What an optimal P, Q and G certificate looks like

Example 1: BGe⁺ at 2.25 Å (triplet), in cc-pVDZ

BGe⁺, with its nuclei 2.25 Å apart along z. We keep 6 electrons in 26 localized ROHF/cc-pVDZ orbitals of the triplet, and freeze 30 core electrons. Filled in Hartree–Fock: 1 = σ(B–Ge), 2 = s(Ge). Half filled: 3 = πx(B–Ge), 4 = πy(B–Ge). Empty: 5 = pz(B), 6 = πx*(B–Ge), 7 = πy*(B–Ge), 8 = σ*(B–Ge). Outer (empty, and beyond the valence shells): 9–17 = s, px, py, pz, dxy, dyz, dz², dxz, dx²−y² on B; 18–26 = s, px, py, pz, dxy, dyz, dz², dxz, dx²−y² on Ge.

H is the Hamiltonian in these orbitals, defined by its integrals rounded to doubles, and E₀ is its lowest triplet energy, in this finite basis and not the continuum. Energies are in millihartree, measured from the Hartree–Fock energy, rounded to −2099.55818 hartree. Hartree–Fock means the solution that our iterations reach, which need not be the lowest. Bounds are proved, rounding errors included, and other numbers are only computed. The bounds are rounded outwards, and the windows between them come from the printed numbers. A solve can stop short of its optimum, usually by under 0.1 millihartree, so two solves of the same program can differ slightly.

A lower bound L comes from a semidefinite program that writes H − L as a sum of squares, plus terms that vanish at this electron number and spin. The P, Q and G conditions supply the squares O†O in which O is a sum of terms a_p a_q (P), of terms a†_p a†_q (Q), or of terms a†_p a_q and a constant (G). We take the state with S_z = S.

An upper bound comes from a trial state, for which we try two or more choices of orbitals and starting point, suggested by a rough solve of a larger program that also has squares of cubic operators, and keep the most promising. Apart from the bound, we compute the state's second-order perturbation correction, from a random sample of its terms if there are too many to sum.

A selected-CI trial state of about 450,000 determinants in natural orbitals gives E₀ ≤ −171.6, and second-order perturbation theory would lower its energy by less than 0.01. P, Q and G give E₀ ≥ −195.6, so the window between the bounds is 24.0 wide.

Each condition splits into blocks by the spin of O. Orbitals are numbered as above, with their spins. Every term of G has its Hartree–Fock mean subtracted. A block's weight is the sum of its squared coefficients, its rank counts its orthogonal squares that weigh over 1 millihartree, and its slack is the mean of its squares in the trial state. The slacks add up to the window, apart from rounding.
block | rank | weight | slack
same-spin P | 513 | 52000 | 3.37
opposite-spin P | 532 | 60000 | 4.82
same-spin Q | 0 | under 1 | 0.00
opposite-spin Q | 2 | 160 | 0.89
spin-conserving G | 101 | 22000 | 12.13
spin-flip G | 86 | 5500 | 2.70

Let Z be a block's Gram matrix, so that its squares sum to Σ Z_AB A†B over its terms A and B. A term's weight is Z_AA. Completing the square on A splits off Z_AA O†O, with O = Σ_B (Z_AB/Z_AA) B. The bound is tight only if O nearly annihilates the ground state. If Hartree–Fock dominates that state, O is built mostly of terms that annihilate Hartree–Fock, and uses the other terms X to cancel what correlation leaves. If X is nearly orthogonal to the rest of those, its best coefficient is about −Σ_B c_B ⟨X†B⟩/⟨X†X⟩, where the c_B are the coefficients of the terms that annihilate Hartree–Fock. Below, means are in the trial state, in thousandths.

Same-spin P. Here are some of its heaviest terms.
term | orbitals | weight
a17↓ a1↓ | outer dx²−y²(B) and σ(B–Ge) | 460
a16↓ a1↓ | outer dxz(B) and σ(B–Ge) | 420
a9↓ a1↓ | outer s(B) and σ(B–Ge) | 340
a20↓ a2↓ | outer py(Ge) and s(Ge) | 310
a19↓ a2↓ | outer px(Ge) and s(Ge) | 310
a26↓ a2↓ | outer dx²−y²(Ge) and s(Ge) | 270
a25↓ a2↓ | outer dxz(Ge) and s(Ge) | 260
a23↓ a2↓ | outer dyz(Ge) and s(Ge) | 260

Complete the square on a17↓ a1↓. Its largest terms are these.
term B | orbitals | coefficient | ⟨B†B⟩
a17↓ a1↓ | outer dx²−y²(B) and σ(B–Ge) | 1.00 | 0.0035
a17↓ a8↓ | outer dx²−y²(B) and σ*(B–Ge) | −0.11 | 0.0029
a14↓ a4↓ | outer dyz(B) and πy(B–Ge) | −0.07 | 0.021
a16↓ a3↓ | outer dxz(B) and πx(B–Ge) | 0.07 | 0.014
a26↓ a1↓ | outer dx²−y²(Ge) and σ(B–Ge) | −0.05 | 1.1
With only the terms that annihilate Hartree–Fock, ⟨O†O⟩ would be 0.00. With all its terms it is 0.00.

Complete the square on a20↓ a2↓. Its largest terms are these.
term B | orbitals | coefficient | ⟨B†B⟩
a20↓ a2↓ | outer py(Ge) and s(Ge) | 1.00 | 0.036
a18↓ a4↓ | outer s(Ge) and πy(B–Ge) | 0.10 | 0.017
a20↓ a1↓ | outer py(Ge) and σ(B–Ge) | −0.09 | 1.2
a11↓ a2↓ | outer py(B) and s(Ge) | −0.09 | 0.54
a23↓ a5↓ | outer dyz(Ge) and pz(B) | 0.08 | 0.037
a18↓ a7↓ | outer s(Ge) and πy*(B–Ge) | −0.07 | 0.016
a20↓ a5↓ | outer py(Ge) and pz(B) | 0.06 | 0.022
With only the terms that annihilate Hartree–Fock, ⟨O†O⟩ would be 0.02. With all its terms it is 0.02.

Opposite-spin P. Here are some of its heaviest terms.
term | orbitals | weight
a17↑ a17↓ | outer dx²−y²(B) | 350
a15↑ a15↓ | outer dz²(B) | 290
a14↑ a14↓ | outer dyz(B) | 280
a17↑ a13↓ | outer dx²−y²(B) and outer dxy(B) | 260
a12↑ a12↓ | outer pz(B) | 250
a15↑ a1↓ | outer dz²(B) and σ(B–Ge) | 250
a9↑ a9↓ | outer s(B) | 220
a17↑ a16↓ | outer dx²−y²(B) and outer dxz(B) | 220

Complete the square on a17↑ a17↓. The largest term of O that doesn't annihilate Hartree–Fock is X = a1↑ a1↓, for σ(B–Ge), with ⟨X†X⟩ = 900. The largest that do are these.
term B | orbitals | coefficient | ⟨B†B⟩ | ⟨X†B⟩
a17↑ a17↓ | outer dx²−y²(B) | 1.00 | 0.099 | −9
a13↑ a13↓ | outer dxy(B) | 0.14 | 0.099 | −9
a11↑ a11↓ | outer py(B) | 0.11 | 0.031 | −5
a10↑ a10↓ | outer px(B) | 0.11 | 0.057 | −7
a6↑ a6↓ | πx*(B–Ge) | 0.10 | 8.6 | −66
a7↑ a7↓ | πy*(B–Ge) | 0.10 | 7.6 | −57
These suggest −(−1.00·9 − 0.14·9 − 0.11·5 − 0.11·7 − 0.10·66 − 0.10·57)/900 = 0.027 for the coefficient of X, and the certificate has 0.079.
With only the terms that annihilate Hartree–Fock, ⟨O†O⟩ would be 3.6. With all its terms it is 0.29.

Complete the square on a15↑ a15↓. The largest term of O that doesn't annihilate Hartree–Fock is X = a1↑ a1↓, for σ(B–Ge), with ⟨X†X⟩ = 900. The largest that do are these.
term B | orbitals | coefficient | ⟨B†B⟩ | ⟨X†B⟩
a15↑ a15↓ | outer dz²(B) | 1.00 | 0.26 | −13
a5↑ a5↓ | pz(B) | 0.25 | 16.8 | −29
a16↑ a16↓ | outer dxz(B) | 0.18 | 0.22 | −13
a14↑ a14↓ | outer dyz(B) | 0.18 | 0.19 | −12
a15↑ a5↓ | outer dz²(B) and pz(B) | −0.17 | 1.3 | −2
a1↑ a15↓ | σ(B–Ge) and outer dz²(B) | 0.15 | 0.74 | −9
a5↑ a15↓ | pz(B) and outer dz²(B) | −0.14 | 0.67 | −2
a12↑ a12↓ | outer pz(B) | 0.10 | 0.059 | −6
These suggest −(−1.00·13 − 0.25·29 − 0.18·13 − 0.18·12 + 0.17·2 − 0.15·9 + 0.14·2 − 0.10·6)/900 = 0.029 for the coefficient of X, and the certificate has 0.085.
With only the terms that annihilate Hartree–Fock, ⟨O†O⟩ would be 4.0. With all its terms it is 0.45.

Opposite-spin Q. Here are some of its heaviest terms.
term | orbitals | weight
a†2↑ a†2↓ | s(Ge) | 85
a†1↑ a†1↓ | σ(B–Ge) | 58

Complete the square on a†2↑ a†2↓. The largest term of O that doesn't annihilate Hartree–Fock is X = a†8↑ a†8↓, for σ*(B–Ge), with ⟨X†X⟩ = 614. The largest that do are these.
term B | orbitals | coefficient | ⟨B†B⟩ | ⟨X†B⟩
a†2↑ a†2↓ | s(Ge) | 1.00 | 24.2 | −31
a†3↑ a†3↓ | πx(B–Ge) | 0.09 | 54.2 | −4
a†4↑ a†4↓ | πy(B–Ge) | 0.09 | 965.3 | 3
a†8↑ a†1↓ | σ*(B–Ge) and σ(B–Ge) | −0.08 | 64.0 | 64
a†1↑ a†2↓ | σ(B–Ge) and s(Ge) | 0.08 | 5.2 | 10
a†1↑ a†8↓ | σ(B–Ge) and σ*(B–Ge) | −0.07 | 41.3 | 41
a†1↑ a†1↓ | σ(B–Ge) | 0.07 | 33.6 | −16
a†3↑ a†6↓ | πx(B–Ge) and πx*(B–Ge) | −0.06 | 55.2 | 0
These suggest −(−1.00·31 − 0.09·4 + 0.09·3 − 0.08·64 + 0.08·10 − 0.07·41 − 0.07·16)/614 = 0.064 for the coefficient of X, and the certificate has 0.149.
With only the terms that annihilate Hartree–Fock, ⟨O†O⟩ would be 19.4. With all its terms it is 5.2.

Spin-conserving G. Here are some of its heaviest terms.
term | orbitals | weight
a†1↓ a17↓ | outer dx²−y²(B) → σ(B–Ge) | 400
a†1↓ a15↓ | outer dz²(B) → σ(B–Ge) | 380
a†1↓ a14↓ | outer dyz(B) → σ(B–Ge) | 380
a†2↓ a20↓ | outer py(Ge) → s(Ge) | 330
a†2↓ a19↓ | outer px(Ge) → s(Ge) | 330
a†1↓ a9↓ | outer s(B) → σ(B–Ge) | 310
a†2↓ a26↓ | outer dx²−y²(Ge) → s(Ge) | 300
a†2↓ a18↓ | outer s(Ge) → s(Ge) | 290

Complete the square on a†1↓ a17↓. The largest term of O that doesn't annihilate Hartree–Fock is X = a†17↑ a1↑, for σ(B–Ge) → outer dx²−y²(B), with ⟨X†X⟩ = 956. The largest that do are these.
term B | orbitals | coefficient | ⟨B†B⟩ | ⟨X†B⟩
a†1↓ a17↓ | outer dx²−y²(B) → σ(B–Ge) | 1.00 | 0.41 | −9
a†1↑ a17↑ | outer dx²−y²(B) → σ(B–Ge) | 0.19 | 0.33 | 0
a†8↑ a17↑ | outer dx²−y²(B) → σ*(B–Ge) | 0.12 | 0.62 | 0
a†2↓ a17↓ | outer dx²−y²(B) → s(Ge) | 0.11 | 0.031 | 0
a†8↓ a17↓ | outer dx²−y²(B) → σ*(B–Ge) | −0.11 | 0.41 | 1
a†5↓ a17↓ | outer dx²−y²(B) → pz(B) | 0.07 | 0.41 | −1
a†7↓ a11↓ | outer py(B) → πy*(B–Ge) | −0.07 | 0.69 | 0
a†6↓ a10↓ | outer px(B) → πx*(B–Ge) | 0.07 | 0.63 | 0
These suggest −(−1.00·9 − 0.11·1 − 0.07·1)/956 = 0.010 for the coefficient of X, and the certificate has 0.017.
With only the terms that annihilate Hartree–Fock, ⟨O†O⟩ would be 0.27. With all its terms it is 0.15.

Complete the square on a†1↓ a14↓. The largest term of O that doesn't annihilate Hartree–Fock is X = a†14↑ a1↑, for σ(B–Ge) → outer dyz(B), with ⟨X†X⟩ = 955. The largest that do are these.
term B | orbitals | coefficient | ⟨B†B⟩ | ⟨X†B⟩
a†1↓ a14↓ | outer dyz(B) → σ(B–Ge) | 1.00 | 0.99 | −12
a†1↑ a14↑ | outer dyz(B) → σ(B–Ge) | 0.22 | 0.71 | 0
a†2↓ a14↓ | outer dyz(B) → s(Ge) | 0.18 | 0.27 | −1
a†5↓ a14↓ | outer dyz(B) → pz(B) | 0.14 | 1.1 | −1
a†2↓ a4↓ | πy(B–Ge) → s(Ge) | 0.11 | 11.7 | −8
a†1↓ a4↓ | πy(B–Ge) → σ(B–Ge) | 0.11 | 13.4 | −6
These suggest −(−1.00·12 − 0.18·1 − 0.14·1 − 0.11·8 − 0.11·6)/955 = 0.015 for the coefficient of X, and the certificate has 0.023.
With only the terms that annihilate Hartree–Fock, ⟨O†O⟩ would be 1.4. With all its terms it is 0.33.

Spin-flip G. Here are some of its heaviest terms.
term | orbitals | weight
a†1↓ a15↑ | outer dz²(B) → σ(B–Ge) | 120
a†2↓ a26↑ | outer dx²−y²(Ge) → s(Ge) | 120
a†1↑ a15↓ | outer dz²(B) → σ(B–Ge) | 110
a†2↑ a2↓ | s(Ge) | 100
a†1↓ a16↑ | outer dxz(B) → σ(B–Ge) | 90
a†1↓ a14↑ | outer dyz(B) → σ(B–Ge) | 89
a†1↓ a9↑ | outer s(B) → σ(B–Ge) | 88
a†1↑ a1↓ | σ(B–Ge) | 86

Complete the square on a†1↓ a15↑. The largest term of O that doesn't annihilate Hartree–Fock is X = a†15↓ a1↑, for σ(B–Ge) → outer dz²(B), with ⟨X†X⟩ = 956. The largest that do are these.
term B | orbitals | coefficient | ⟨B†B⟩ | ⟨X†B⟩
a†1↓ a15↑ | outer dz²(B) → σ(B–Ge) | 1.00 | 2.0 | 13
a†1↓ a9↑ | outer s(B) → σ(B–Ge) | 0.39 | 1.2 | −4
a†5↓ a15↑ | outer dz²(B) → pz(B) | 0.27 | 3.1 | 1
a†1↓ a5↑ | pz(B) → σ(B–Ge) | −0.15 | 54.6 | 2
a†1↓ a8↑ | σ*(B–Ge) → σ(B–Ge) | −0.13 | 26.5 | 4
These suggest −(1.00·13 − 0.39·4 + 0.27·1 − 0.15·2 − 0.13·4)/956 = −0.011 for the coefficient of X, and the certificate has −0.018.
With only the terms that annihilate Hartree–Fock, ⟨O†O⟩ would be 1.1. With all its terms it is 0.50.

Complete the square on a†1↓ a16↑. The largest term of O that doesn't annihilate Hartree–Fock is X = a†5↓ a3↑, for πx(B–Ge) → pz(B), with ⟨X†X⟩ = 923. The largest that do are these.
term B | orbitals | coefficient | ⟨B†B⟩ | ⟨X†B⟩
a†1↓ a16↑ | outer dxz(B) → σ(B–Ge) | 1.00 | 2.4 | 20
a†5↓ a16↑ | outer dxz(B) → pz(B) | 0.23 | 2.9 | −7
a†1↓ a10↑ | outer px(B) → σ(B–Ge) | −0.19 | 1.0 | −6
a†8↓ a16↑ | outer dxz(B) → σ*(B–Ge) | −0.15 | 3.2 | −1
a†6↓ a15↑ | outer dz²(B) → πx*(B–Ge) | 0.15 | 4.3 | 1
These suggest −(1.00·20 − 0.23·7 + 0.19·6 + 0.15·1 + 0.15·1)/923 = −0.021 for the coefficient of X, and the certificate has −0.033.
With only the terms that annihilate Hartree–Fock, ⟨O†O⟩ would be 1.9. With all its terms it is 0.53.

Example 2: MnP at 2.19 Å (quintet), in cc-pVDZ

The definitions and methods carry over from above, with every symbol now referring to this example.

MnP, with its nuclei 2.19 Å apart along z. We keep 12 electrons in 47 localized ROHF/cc-pVDZ orbitals of the quintet, and freeze 28 core electrons. Filled in Hartree–Fock: 1 = dyz(Mn), 2 = dxz(Mn), 3 = σ(Mn–P), 4 = s(P). Half filled: 5 = dx²−y²(Mn), 6 = s(Mn), 7 = px(P), 8 = py(P). Empty: 9 = dxy(Mn), 10 = σ*(Mn–P). Outer (empty, and beyond the valence shells): 11–38 = s, s′, px, py, pz, px′, py′, pz′, px′′, py′′, pz′′, dxy, dyz, dz², dxz, dx²−y², dxy′, dyz′, dz²′, dxz′, dx²−y²′, f−3, f−2, f−1, f+0, f+1, f+2, f+3 on Mn; 39–47 = s, px, py, pz, dxy, dyz, dz², dxz, dx²−y² on P.

H is the Hamiltonian in these orbitals, defined by its integrals rounded to doubles, and E₀ is its lowest quintet energy, in this finite basis and not the continuum. Energies are in millihartree, measured from the Hartree–Fock energy, rounded to −1490.32086 hartree.

A selected-CI trial state of about 1 million determinants in natural orbitals gives E₀ ≤ −450.2, and second-order perturbation theory would lower its energy by 20.4. P, Q and G give E₀ ≥ −581.8, so the window between the bounds is 131.6 wide.

block | rank | weight | slack
same-spin P | 1574 | 150000 | 10.44
opposite-spin P | 1679 | 160000 | 27.32
same-spin Q | 8 | 28 | 0.32
opposite-spin Q | 19 | 350 | 5.11
spin-conserving G | 373 | 58000 | 77.33
spin-flip G | 273 | 13000 | 10.92

Same-spin P. Here are some of its heaviest terms.
term | orbitals | weight
a38↑ a9↑ | outer f+3(Mn) and dxy(Mn) | 800
a38↑ a5↑ | outer f+3(Mn) and dx²−y²(Mn) | 780
a34↑ a1↑ | outer f−1(Mn) and dyz(Mn) | 700
a38↓ a32↓ | outer f+3(Mn) and outer f−3(Mn) | 620
a35↑ a1↑ | outer f+0(Mn) and dyz(Mn) | 540
a33↑ a9↑ | outer f−2(Mn) and dxy(Mn) | 510
a37↑ a5↑ | outer f+2(Mn) and dx²−y²(Mn) | 500
a35↑ a10↑ | outer f+0(Mn) and σ*(Mn–P) | 500

Complete the square on a38↑ a9↑. Its largest terms are these.
term B | orbitals | coefficient | ⟨B†B⟩
a38↑ a9↑ | outer f+3(Mn) and dxy(Mn) | 1.00 | 0.43
a32↑ a5↑ | outer f−3(Mn) and dx²−y²(Mn) | 0.92 | 0.44
a34↑ a10↑ | outer f−1(Mn) and σ*(Mn–P) | −0.06 | 0.44
a32↑ a26↑ | outer f−3(Mn) and outer dx²−y²(Mn) | 0.05 | 0.011
a34↑ a6↑ | outer f−1(Mn) and s(Mn) | 0.04 | 0.62
a35↑ a1↑ | outer f+0(Mn) and dyz(Mn) | −0.03 | 1.0
With only the terms that annihilate Hartree–Fock, ⟨O†O⟩ would be 0.02. With all its terms it is 0.02.

Complete the square on a37↑ a5↑. Its largest terms are these.
term B | orbitals | coefficient | ⟨B†B⟩
a37↑ a5↑ | outer f+2(Mn) and dx²−y²(Mn) | 1.00 | 0.71
a33↑ a9↑ | outer f−2(Mn) and dxy(Mn) | −0.79 | 0.70
a32↑ a1↑ | outer f−3(Mn) and dyz(Mn) | −0.71 | 1.2
a38↑ a2↑ | outer f+3(Mn) and dxz(Mn) | 0.71 | 1.1
a35↑ a10↑ | outer f+0(Mn) and σ*(Mn–P) | 0.27 | 0.29
a35↑ a6↑ | outer f+0(Mn) and s(Mn) | −0.19 | 0.53
With only the terms that annihilate Hartree–Fock, ⟨O†O⟩ would be 0.08. With all its terms it is 0.08.

Opposite-spin P. Here are some of its heaviest terms.
term | orbitals | weight
a38↑ a38↓ | outer f+3(Mn) | 420
a9↑ a38↓ | dxy(Mn) and outer f+3(Mn) | 390
a5↑ a38↓ | dx²−y²(Mn) and outer f+3(Mn) | 380
a2↑ a36↓ | dxz(Mn) and outer f+1(Mn) | 370
a35↑ a35↓ | outer f+0(Mn) | 360
a36↑ a36↓ | outer f+1(Mn) | 360
a33↑ a33↓ | outer f−2(Mn) | 350
a32↑ a38↓ | outer f−3(Mn) and outer f+3(Mn) | 320

Complete the square on a38↑ a38↓. The largest term of O that doesn't annihilate Hartree–Fock is X = a1↑ a1↓, for dyz(Mn), with ⟨X†X⟩ = 208. The largest that do are these.
term B | orbitals | coefficient | ⟨B†B⟩ | ⟨X†B⟩
a38↑ a38↓ | outer f+3(Mn) | 1.00 | under 0.001 | 0
a32↑ a32↓ | outer f−3(Mn) | 0.24 | under 0.001 | 0
a33↑ a33↓ | outer f−2(Mn) | 0.11 | 0.027 | −2
a37↑ a37↓ | outer f+2(Mn) | 0.11 | 0.027 | −2
a22↑ a22↓ | outer dxy(Mn) | 0.10 | 0.033 | −1
These suggest −(−0.11·2 − 0.11·2 − 0.10·1)/208 = 0.003 for the coefficient of X, and the certificate has 0.033.
With only the terms that annihilate Hartree–Fock, ⟨O†O⟩ would be 0.18. With all its terms it is 0.10.

Complete the square on a5↑ a38↓. Its largest terms are these.
term B | orbitals | coefficient | ⟨B†B⟩
a5↑ a38↓ | dx²−y²(Mn) and outer f+3(Mn) | 1.00 | 0.015
a32↑ a9↓ | outer f−3(Mn) and dxy(Mn) | 0.28 | 0.012
a9↑ a32↓ | dxy(Mn) and outer f−3(Mn) | −0.23 | 0.015
a38↑ a5↓ | outer f+3(Mn) and dx²−y²(Mn) | −0.20 | 0.013
a22↑ a32↓ | outer dxy(Mn) and outer f−3(Mn) | −0.11 | under 0.001
a34↑ a9↓ | outer f−1(Mn) and dxy(Mn) | 0.10 | 0.035
a36↑ a5↓ | outer f+1(Mn) and dx²−y²(Mn) | 0.10 | 0.036
a6↑ a16↓ | s(Mn) and outer px′(Mn) | 0.09 | 0.15
With only the terms that annihilate Hartree–Fock, ⟨O†O⟩ would be 0.02. With all its terms it is 0.01.

Opposite-spin Q. Here are some of its heaviest terms.
term | orbitals | weight
a†8↑ a†8↓ | py(P) | 37
a†3↑ a†3↓ | σ(Mn–P) | 34
a†4↑ a†4↓ | s(P) | 22
a†5↑ a†5↓ | dx²−y²(Mn) | 16
a†1↑ a†1↓ | dyz(Mn) | 16
a†9↑ a†9↓ | dxy(Mn) | 14
a†7↑ a†8↓ | px(P) and py(P) | 12
a†8↑ a†3↓ | py(P) and σ(Mn–P) | 11

Complete the square on a†8↑ a†8↓. The largest term of O that doesn't annihilate Hartree–Fock is X = a†41↑ a†8↓, for outer py(P) and py(P), with ⟨X†X⟩ = 240. The largest that do are these.
term B | orbitals | coefficient | ⟨B†B⟩ | ⟨X†B⟩
a†8↑ a†8↓ | py(P) | 1.00 | 16.1 | −1
a†8↑ a†1↓ | py(P) and dyz(Mn) | 0.37 | 58.0 | 16
a†7↑ a†7↓ | px(P) | 0.35 | 191.9 | 0
a†4↑ a†4↓ | s(P) | 0.34 | 11.1 | 4
a†3↑ a†3↓ | σ(Mn–P) | 0.31 | 12.3 | 1
a†1↑ a†1↓ | dyz(Mn) | 0.24 | 8.1 | 0
a†10↑ a†3↓ | σ*(Mn–P) and σ(Mn–P) | −0.12 | 26.3 | 0
a†1↑ a†8↓ | dyz(Mn) and py(P) | 0.10 | 6.0 | 4
These suggest −(−1.00·1 + 0.37·16 + 0.34·4 + 0.31·1 + 0.10·4)/240 = −0.029 for the coefficient of X, and the certificate has −0.038.
With only the terms that annihilate Hartree–Fock, ⟨O†O⟩ would be 24.5. With all its terms it is 13.5.

Spin-conserving G. Here are some of its heaviest terms.
term | orbitals | weight
a†9↑ a38↑ | outer f+3(Mn) → dxy(Mn) | 830
a†5↑ a38↑ | outer f+3(Mn) → dx²−y²(Mn) | 810
a†1↑ a34↑ | outer f−1(Mn) → dyz(Mn) | 720
a†10↑ a35↑ | outer f+0(Mn) → σ*(Mn–P) | 530
a†9↑ a33↑ | outer f−2(Mn) → dxy(Mn) | 510
a†1↑ a35↑ | outer f+0(Mn) → dyz(Mn) | 510
a†5↑ a37↑ | outer f+2(Mn) → dx²−y²(Mn) | 510
a†2↑ a37↑ | outer f+2(Mn) → dxz(Mn) | 470

Complete the square on a†9↑ a38↑. The largest term of O that doesn't annihilate Hartree–Fock is X = a†37↓ a1↓, for dyz(Mn) → outer f+2(Mn), with ⟨X†X⟩ = 232. The largest that do are these.
term B | orbitals | coefficient | ⟨B†B⟩ | ⟨X†B⟩
a†9↑ a38↑ | outer f+3(Mn) → dxy(Mn) | 1.00 | 0.98 | −2
a†5↑ a32↑ | outer f−3(Mn) → dx²−y²(Mn) | −0.99 | 0.97 | 2
a†2↑ a33↑ | outer f−2(Mn) → dxz(Mn) | −0.50 | 0.68 | 1
a†1↑ a37↑ | outer f+2(Mn) → dyz(Mn) | 0.50 | 0.66 | −2
a†10↑ a34↑ | outer f−1(Mn) → σ*(Mn–P) | −0.27 | 1.0 | 1
a†9↓ a38↓ | outer f+3(Mn) → dxy(Mn) | 0.22 | 0.043 | 0
a†5↓ a32↓ | outer f−3(Mn) → dx²−y²(Mn) | −0.22 | 0.044 | 0
a†2↓ a33↓ | outer f−2(Mn) → dxz(Mn) | −0.17 | 0.19 | 0
These suggest −(−1.00·2 − 0.99·2 − 0.50·1 − 0.50·2 − 0.27·1)/232 = 0.025 for the coefficient of X, and the certificate has 0.047.
With only the terms that annihilate Hartree–Fock, ⟨O†O⟩ would be 6.3. With all its terms it is 1.3.

Complete the square on a†5↑ a38↑. The largest term of O that doesn't annihilate Hartree–Fock is X = a†37↓ a2↓, for dxz(Mn) → outer f+2(Mn), with ⟨X†X⟩ = 232. The largest that do are these.
term B | orbitals | coefficient | ⟨B†B⟩ | ⟨X†B⟩
a†9↑ a32↑ | outer f−3(Mn) → dxy(Mn) | 1.01 | 0.99 | −2
a†5↑ a38↑ | outer f+3(Mn) → dx²−y²(Mn) | 1.00 | 0.98 | −2
a†1↑ a33↑ | outer f−2(Mn) → dyz(Mn) | 0.51 | 0.66 | −2
a†2↑ a37↑ | outer f+2(Mn) → dxz(Mn) | 0.51 | 0.69 | −1
a†10↑ a36↑ | outer f+1(Mn) → σ*(Mn–P) | 0.28 | 0.99 | −1
a†9↓ a32↓ | outer f−3(Mn) → dxy(Mn) | 0.22 | 0.044 | 0
These suggest −(−1.01·2 − 1.00·2 − 0.51·2 − 0.51·1 − 0.28·1)/232 = 0.025 for the coefficient of X, and the certificate has 0.048.
With only the terms that annihilate Hartree–Fock, ⟨O†O⟩ would be 6.4. With all its terms it is 1.4.

Spin-flip G. Here are some of its heaviest terms.
term | orbitals | weight
a†2↑ a36↓ | outer f+1(Mn) → dxz(Mn) | 160
a†10↑ a35↓ | outer f+0(Mn) → σ*(Mn–P) | 120
a†2↑ a35↓ | outer f+0(Mn) → dxz(Mn) | 120
a†9↑ a32↓ | outer f−3(Mn) → dxy(Mn) | 110
a†5↑ a38↓ | outer f+3(Mn) → dx²−y²(Mn) | 110
a†9↑ a37↓ | outer f+2(Mn) → dxy(Mn) | 100
a†9↑ a33↓ | outer f−2(Mn) → dxy(Mn) | 100
a†5↑ a33↓ | outer f−2(Mn) → dx²−y²(Mn) | 100

Complete the square on a†2↑ a36↓. The largest term of O that doesn't annihilate Hartree–Fock is X = a†10↑ a3↓, for σ(Mn–P) → σ*(Mn–P), with ⟨X†X⟩ = 373. The largest that do are these.
term B | orbitals | coefficient | ⟨B†B⟩ | ⟨X†B⟩
a†2↑ a36↓ | outer f+1(Mn) → dxz(Mn) | 1.00 | 0.10 | 0
a†10↑ a35↓ | outer f+0(Mn) → σ*(Mn–P) | 0.69 | 0.19 | −1
a†9↑ a33↓ | outer f−2(Mn) → dxy(Mn) | 0.44 | 0.050 | 0
a†5↑ a37↓ | outer f+2(Mn) → dx²−y²(Mn) | 0.44 | 0.049 | 0
a†1↑ a34↓ | outer f−1(Mn) → dyz(Mn) | 0.41 | 0.076 | 0
These suggest −(−0.69·1)/373 = 0.002 for the coefficient of X, and the certificate has 0.012.
With only the terms that annihilate Hartree–Fock, ⟨O†O⟩ would be 0.52. With all its terms it is 0.41.

Complete the square on a†9↑ a37↓. The largest term of O that doesn't annihilate Hartree–Fock is X = a†36↑ a1↓, for dyz(Mn) → outer f+1(Mn), with ⟨X†X⟩ = 232. The largest that do are these.
term B | orbitals | coefficient | ⟨B†B⟩ | ⟨X†B⟩
a†9↑ a37↓ | outer f+2(Mn) → dxy(Mn) | 1.00 | 0.033 | 0
a†5↑ a33↓ | outer f−2(Mn) → dx²−y²(Mn) | −0.99 | 0.032 | 0
a†2↑ a34↓ | outer f−1(Mn) → dxz(Mn) | −0.66 | 0.057 | 2
a†1↑ a36↓ | outer f+1(Mn) → dyz(Mn) | 0.66 | 0.039 | 0
a†7↑ a23↓ | outer dyz(Mn) → px(P) | −0.06 | 2.7 | 0
a†8↑ a25↓ | outer dxz(Mn) → py(P) | 0.06 | 0.22 | 0
a†26↑ a33↓ | outer f−2(Mn) → outer dx²−y²(Mn) | −0.06 | 0.20 | 0
a†16↑ a23↓ | outer dyz(Mn) → outer px′(Mn) | 0.06 | 3.3 | 0
These suggest −(−0.66·2)/232 = 0.006 for the coefficient of X, and the certificate has 0.016.
With only the terms that annihilate Hartree–Fock, ⟨O†O⟩ would be 0.16. With all its terms it is 0.11.